Three proposed lower bounds for 5 electrons (4 up, 1 down) in a 2D trap

In the 2D continuum and in oscillator units, 5 electrons (4 up, 1 down) have H = Σ (pᵢ² + rᵢ²)/2 + Σ 3/(2rᵢⱼ), with ten pairs. E is the lowest energy.
Test these claims.
(a) The oscillator shells give at least 9, and by convexity the classical potential energy is at least 22.5/7.5^(1/3), so E ≥ 9 + 22.5/7.5^(1/3).
(b) Use 1/r ≥ 3/(2·2.5) − r²/(2·2.5³). An antisymmetric state of 5 fermions needs 6 quanta, so E ≥ 1 + 10·√(1 − 7.5/2.5³) + 22.5/2.5.
(c) Keep 0.5 of the trap with the kinetic energy, which scales the energy without repulsion, 9, and 0.5 with the repulsion, for a classical minimum: E ≥ 9·√0.5 + 0.5^(1/3)·22.5/7.5^(1/3).

Final and intermediate bounds are rounded outwards (lower ones down, upper ones up) unless marked otherwise, with their coefficients rounded in the safe direction. Gaps come from the printed bounds.

1. A determinant. Fill the unit oscillator's orbitals, labelled by right and left circular quanta: (0,0) (1,0) (0,1) (2,0) for spin up; (0,0) for spin down. The pair distribution follows from the form factors ⟨a|e^(ik·r)|b⟩, quoted without e^(−x/2), where x = k²/2. Each mode contributes the Laguerre polynomial Lₙ(y) on the diagonal, and the squared modulus (m!/n!)y^(n−m)[Lₘ^(n−m)(y)]² between m < n quanta, with y = x/2. The squared form factors between different orbitals are x/2 for (0,0)(1,0), (0,0)(0,1); x²/8 for (0,0)(2,0); x²/4 for (1,0)(0,1); x − x²/2 + x³/16 for (1,0)(2,0); x³/16 for (0,1)(2,0).
The diagonal form factors sum to 5 − 2x + x²/8, whose square is 25 − 20x + 21x²/4 − x³/2 + x⁴/64.
Exchange removes the sum of all squared moduli, 4 + 3x²/2 + x⁴/64 (spin up) and 1 (spin down).
Halving the rest, Σ⟨e^(ik·rᵢⱼ)⟩ = (10 − 10x + 15x²/8 − x³/4)e^(−x). By Fourier transformation, xʲe^(−x) adds to ⟨rˢ⟩ the Gaussian's value times (−s/2)(1 − s/2)…(j − 1 − s/2).
In Σ⟨1/rᵢⱼ⟩ the powers of x count as 1, 1/2, 3/4, 15/8 times √(π/2), which gives (10 − 5 + 45/32 − 15/32)·√(π/2) ≤ 7.4416.
No particle can lose a quantum, so the centre of mass is in its ground state, and the relative motion has the oscillator energy 4 + 4 = 8, half of it kinetic.

2. The upper bound. Stretching only the relative coordinates by t gives ⟨H⟩ ≤ 1 + 4/t² + 4t² + 11.163/t. At t = 1.3, E ≤ 18.714.

3. A bound that holds. 1/r is convex in r², so 1/r ≥ 3/(2d) − r²/(2d³) for any d > 0, which leaves a solvable oscillator. The sum of rᵢⱼ² is the particle number times the sum of squared distances from the centre of mass, so only the relative modes soften, to a frequency Ω. Here Ω² = 1 − 7.5/d³ and the constant is 22.5/d. Filling shells, the relative modes give at least 8Ω. At and near the optimized d:
d = 2.2: Ω = √(1 − 7.5/2.2³) ≥ 0.5437 and E ≥ 1 + 8·0.5437 + 22.5/2.2 ≥ 15.576
d = 2.4: Ω = √(1 − 7.5/2.4³) ≥ 0.6763 and E ≥ 1 + 8·0.6763 + 22.5/2.4 ≥ 15.785
d = 3: Ω = √(1 − 7.5/3³) ≥ 0.8498 and E ≥ 1 + 8·0.8498 + 22.5/3 ≥ 15.298

4. The claims.
(a) comes to 20.494 (rounded down), and is false: the trial state lies at least 1.78 below it. Both numbers use the whole trap.
(b) comes to about 17.211, which the bounds here don't decide. The argument fails. The spatial function is antisymmetric only within the 4 up and the 1 down, which needs four quanta.
(c) comes to 15.487 (rounded down), and is sound. The trap is at least Σ rᵢⱼ²/10, and each of the 10 terms 0.5r²/10 + 3/(2r) is bounded by its own minimum.

Result: 15.785 ≤ E ≤ 18.714. Relative to the trial energy's rise above the free level, 18.714 − 9 = 9.714, the gaps are 30.2% (tangent) and 33.2% (claim (c)).